Handy–Bessis bounds for the asymmetric double well exp(3x) − 6 exp(2x) + exp(x) − 10 exp(−x) + exp(−2x)

A particle on the whole line has H = p² + V, with V = exp(3x) − 6 exp(2x) + exp(x) − 10 exp(−x) + exp(−2x) and ħ = 2m = 1. Bound the lowest level, E₀.

Bounds, including derived ones, are rounded outwards (lower ones down, upper ones up). Widths and widening factors come from the printed numbers.

In z = eˣ the potential is z³ − 6z² + z − 10z⁻¹ + z⁻², and a prime is d/dx = z d/dz. The lowest state has no node, so μₜ = ∫zᵗψ dx are the moments of a positive measure. For a test function h, (H − E)h = R with
  R = −h″ + (z³ − 6z² + z − 10z⁻¹ + z⁻² − E)h.
At E = E₀, ∫Rψ dx = 0. Taking h = zᵗ for any integer t gives
  μₜ₊₃ − 6μₜ₊₂ + μₜ₊₁ − [t² + E]μₜ − 10μₜ₋₁ + μₜ₋₂ = 0
With μ₀ = 1, in terms of E, μ₁, μ₋₁, μ₂ and μ₋₂,
  μ₃ = E − μ₁ + 10μ₋₁ + 6μ₂ − μ₋₂
  μ₋₃ = −1 + 6μ₁ + μ₋₁ + Eμ₋₁ − μ₂ + 10μ₋₂
  μ₄ = 10 + 6E − 5μ₁ + Eμ₁ + 59μ₋₁ + 35μ₂ − 6μ₋₂
  μ₋₄ = −4 + 59μ₁ + 9μ₋₁ + 10Eμ₋₁ − 10μ₂ + 104μ₋₂ + Eμ₋₂

Their Hankel matrix must be positive, also when weighted by z. Where that fails, some h has R > 0, which the integral above forbids at E₀. At E = −26,
  h = 20z³ − 320z² + 1730z − 3480 + 2800z⁻¹ − 300z⁻² + z⁻⁴
  h″ = 180z³ − 1280z² + 1730z + 2800z⁻¹ − 1200z⁻² + 16z⁻⁴
  R = 20z⁶ − 440z⁵ + 3670z⁴ − 13840z³ + 18170z² + 25890z − 103500 + 106231z⁻¹ − 38086z⁻² + 5801z⁻³ − 290z⁻⁴ − 10z⁻⁵ + z⁻⁶
R is positive for z > 0, with minimum 61 at z ≈ 3.66. As h > 0 too, the local energy E + R/h exceeds E, and E₀ > −26 (Barta).
The table has the best bounds found as more moments are used, each with an exactly checked h. Diagonalization guides the search for E. The interval's width is relative to the first excitation energy, E₁ − E₀ ≈ 2.04.

moments | matrix size | E₀ | width | seconds
z⁻³ to z³ | 4 | ≥ −30.6 | — | 0.02
z⁻⁴ to z⁴ | 5 | ≥ −30.3 | — | 0.03
z⁻⁵ to z⁵ | 6 | ≥ −29.7 | — | 0.03
z⁻⁶ to z⁶ | 7 | [−25.3, −13.9] | 5.6 | 0.04
z⁻⁷ to z⁷ | 8 | [−25.3, −17.9] | 3.6 | 0.06
z⁻⁸ to z⁸ | 9 | [−24.9, −18.4] | 3.2 | 0.08
z⁻¹⁰ to z¹⁰ | 11 | [−23.2, −21.2] | 0.98 | 0.1
z⁻¹² to z¹² | 13 | [−22.58, −22.00] | 0.28 | 0.1
z⁻¹⁴ to z¹⁴ | 15 | [−22.55, −22.38] | 0.083 | 0.3
z⁻¹⁶ to z¹⁶ | 17 | [−22.467, −22.439] | 0.014 | 0.4

With moments from z⁻¹⁴ to z¹⁴: leaving out the matrix weighted by z widens the interval to [−22.63, −22.38], by a factor of 1.5.

Let E* be the lowest level for V = exp(3x) − 3 exp(2x) + exp(x) − 10 exp(−x) + exp(−2x). With test functions h,
  R = −h″ + (z³ − 3z² + z − 10z⁻¹ + z⁻² − E)h
  μₜ₊₃ − 3μₜ₊₂ + μₜ₊₁ − [t² + E]μₜ − 10μₜ₋₁ + μₜ₋₂ = 0
  μ₃ = E − μ₁ + 10μ₋₁ + 3μ₂ − μ₋₂
  μ₋₃ = −1 + 3μ₁ + μ₋₁ + Eμ₋₁ − μ₂ + 10μ₋₂
  μ₄ = 10 + 3E − 2μ₁ + Eμ₁ + 29μ₋₁ + 8μ₂ − 3μ₋₂
At E = −23,
  h = 2000z² − 2000z + 700 + 60z⁻¹ − 20z⁻² + z⁻³
  h″ = 8000z² − 2000z + 60z⁻¹ − 80z⁻² + 9z⁻³
  R = 2000z⁵ − 8000z⁴ + 8700z³ + 33960z² − 63500z + 38221 − 7703z⁻¹ − 279z⁻² + 274z⁻³ − 30z⁻⁴ + z⁻⁵
R is positive for z > 0, with minimum 51 at z ≈ 0.212. Also h > 0, so E* > −23.
At E = −16,
  h = 400z³ − 1700z + 4200 − 2590z⁻¹ + 490z⁻² − 37z⁻³ + z⁻⁴
  h″ = 3600z³ − 1700z − 2590z⁻¹ + 1960z⁻² − 333z⁻³ + 16z⁻⁴
  R = 400z⁶ − 1200z⁵ − 1300z⁴ + 12100z³ − 20890z² − 12640z + 80103 − 81948z⁻¹ + 35940z⁻² − 7748z⁻³ + 860z⁻⁴ − 47z⁻⁵ + z⁻⁶
R is positive for z > 0, with minimum 97 at z ≈ 0.465. Here h changes sign at z ≈ 0.110 and 0.538. Kept only where h < 0, so that hR < 0, the test function is a trial state of energy below E, so E* < −16.
Moments from z⁻¹⁶ to z¹⁶ put E* in [−20.197, −20.1870], and E* − E₀ in [2.242, 2.280].